Anticommutators of three-fermion operators for the Hubbard model on an infinite decorated chain of three sites per cell

The number of electrons is free. h is the hopping below for each spin, plus U(n↑ − ½)(n↓ − ½) on each site of one cell. H is the sum of h over all shifts of the site numbers by multiples of 3. Enclose the ground-state energy per cell, e₀, for
  (a) the hopping (−4c₁†c₂ − 3c₁†c₃ − 2c₂†c₃ − 2c₂†c₅ − 4c₂†c₆ + h.c.), with U = 8
  (b) the hopping (−2c₁†c₂ − 3c₁†c₃ − 2c₂†c₃ − 4c₂†c₅ − 3c₂†c₆ + h.c.), with U = 8
  (c) the hopping (−4c₁†c₂ − 4c₁†c₃ − c₂†c₃ − c₂†c₅ − 4c₂†c₆ + h.c.), with U = 16
  (d) the hopping (−4c₁†c₂ − 4c₁†c₃ − 4c₂†c₃ − 3c₂†c₅ − 4c₂†c₆ + h.c.), with U = 8

Bounds are rounded outwards (lower ones down, upper ones up). Percentages come from the rounded numbers as printed.

(a) For the annihilator χ of one site and spin, let ζ = 2n − 1 for the opposite spin there. Let η be (U/8)ζχ plus each neighbour's annihilator times a share of that bond's hopping. Then η†η + ηη† is the number r², the sum of the squared coefficients. With A = rχ + η and B = rχ − η, A†A + BB† = 2r(r + K), where K is the site's shares of the bonds plus half its interaction. So K ≥ −r. Take, for one translate of each site,
  at c₁, η = ζc₁ − (3/2)c₂ − (3/2)c₃, r² = 1 + 9/4 + 9/4 = 11/2
  at c₅, η = ζc₅ − c₂ − (5/2)c₄ − c₆ − c₈ − (5/2)c₉, r² = 1 + 1 + 25/4 + 1 + 1 + 25/4 = 33/2
  at c₆, η = ζc₆ − (3/2)c₂ − (3/2)c₄ − c₅, r² = 1 + 9/4 + 9/4 + 1 = 13/2
Each bond's two shares add up to its hopping, so H is the sum of the K over sites and spins, and e₀ ≥ −2(√22/2 + √66/2 + √26/2) = −√22 − √26 − √66 ≥ −17.9135.

For an upper bound, use a product of dimers, between which hopping has mean 0. A dimer with hopping t and repulsions U and U′ has the ground-state energy −√(4t² + (U + U′)²/16), and a lone electron has −U/4. Take the dimers 1–3, 2–6 and 4–5, repeated every six sites. Averaging over two cells, e₀ ≤ (−√(36 + 16) − √(64 + 16) − √(64 + 16))/2 = −4√5 − √13 ≤ −12.5498.

Hence −17.9135 ≤ e₀ ≤ −12.5498, a gap of 82% of the trial energy's depth below the level of separate atoms (at −6).

(b) Take, for one translate of each site,
  at c₁, η = ζc₁ − (1/2)c₂ − c₃, r² = 1 + 1/4 + 1 = 9/4
  at c₅, η = ζc₅ − 2c₂ − (3/2)c₄ − c₆ − 2c₈ − 2c₉, r² = 1 + 4 + 9/4 + 1 + 4 + 4 = 65/4
  at c₆, η = ζc₆ − c₂ − 2c₄ − c₅, r² = 1 + 1 + 4 + 1 = 7
So e₀ ≥ −2(3/2 + √65/2 + √7) = −3 − 2√7 − √65 ≥ −16.3538.

Take the dimers 1–3, 4–6 and 5–8, repeated every six sites. Averaging over two cells, e₀ ≤ (−√(36 + 16) − √(36 + 16) − √(64 + 16))/2 = −2√5 − 2√13 ≤ −11.6832.

Hence −16.3538 ≤ e₀ ≤ −11.6832, a gap of 82% of the trial energy's depth below the level of separate atoms (at −6).

(c) Take, for one translate of each site,
  at c₁, η = 2ζc₁ − 2c₂ − 2c₃, r² = 4 + 4 + 4 = 12
  at c₅, η = 2ζc₅ − (1/2)c₂ − 2c₄ − (1/2)c₆ − (1/2)c₈ − 2c₉, r² = 4 + 1/4 + 4 + 1/4 + 1/4 + 4 = 51/4
  at c₆, η = 2ζc₆ − 2c₂ − 2c₄ − (1/2)c₅, r² = 4 + 4 + 4 + 1/4 = 49/4
So e₀ ≥ −2(2√3 + √51/2 + 7/2) = −7 − 4√3 − √51 ≥ −21.0697.

Take the dimers 1–2, 4–6 and 5–9, repeated every six sites. Averaging over two cells, e₀ ≤ (−√(64 + 64) − √(64 + 64) − √(64 + 64))/2 = −12√2 ≤ −16.9705.

Hence −21.0697 ≤ e₀ ≤ −16.9705, a gap of 82% of the trial energy's depth below the level of separate atoms (at −12).

(d) Take, for one translate of each site,
  at c₁, η = ζc₁ − c₂ − (3/2)c₃, r² = 1 + 1 + 9/4 = 17/4
  at c₅, η = ζc₅ − (3/2)c₂ − 3c₄ − (5/2)c₆ − (3/2)c₈ − (5/2)c₉, r² = 1 + 9/4 + 9 + 25/4 + 9/4 + 25/4 = 27
  at c₆, η = ζc₆ − (3/2)c₂ − (5/2)c₄ − (3/2)c₅, r² = 1 + 9/4 + 25/4 + 9/4 = 47/4
So e₀ ≥ −2(√17/2 + 3√3 + √47/2) = −6√3 − √17 − √47 ≥ −21.3711.

Take the dimers 1–3, 2–6 and 4–5, repeated every six sites. Averaging over two cells, e₀ ≤ (−√(64 + 16) − √(64 + 16) − √(64 + 16))/2 = −6√5 ≤ −13.4164.

Hence −21.3711 ≤ e₀ ≤ −13.4164, a gap of 107% of the trial energy's depth below the level of separate atoms (at −6).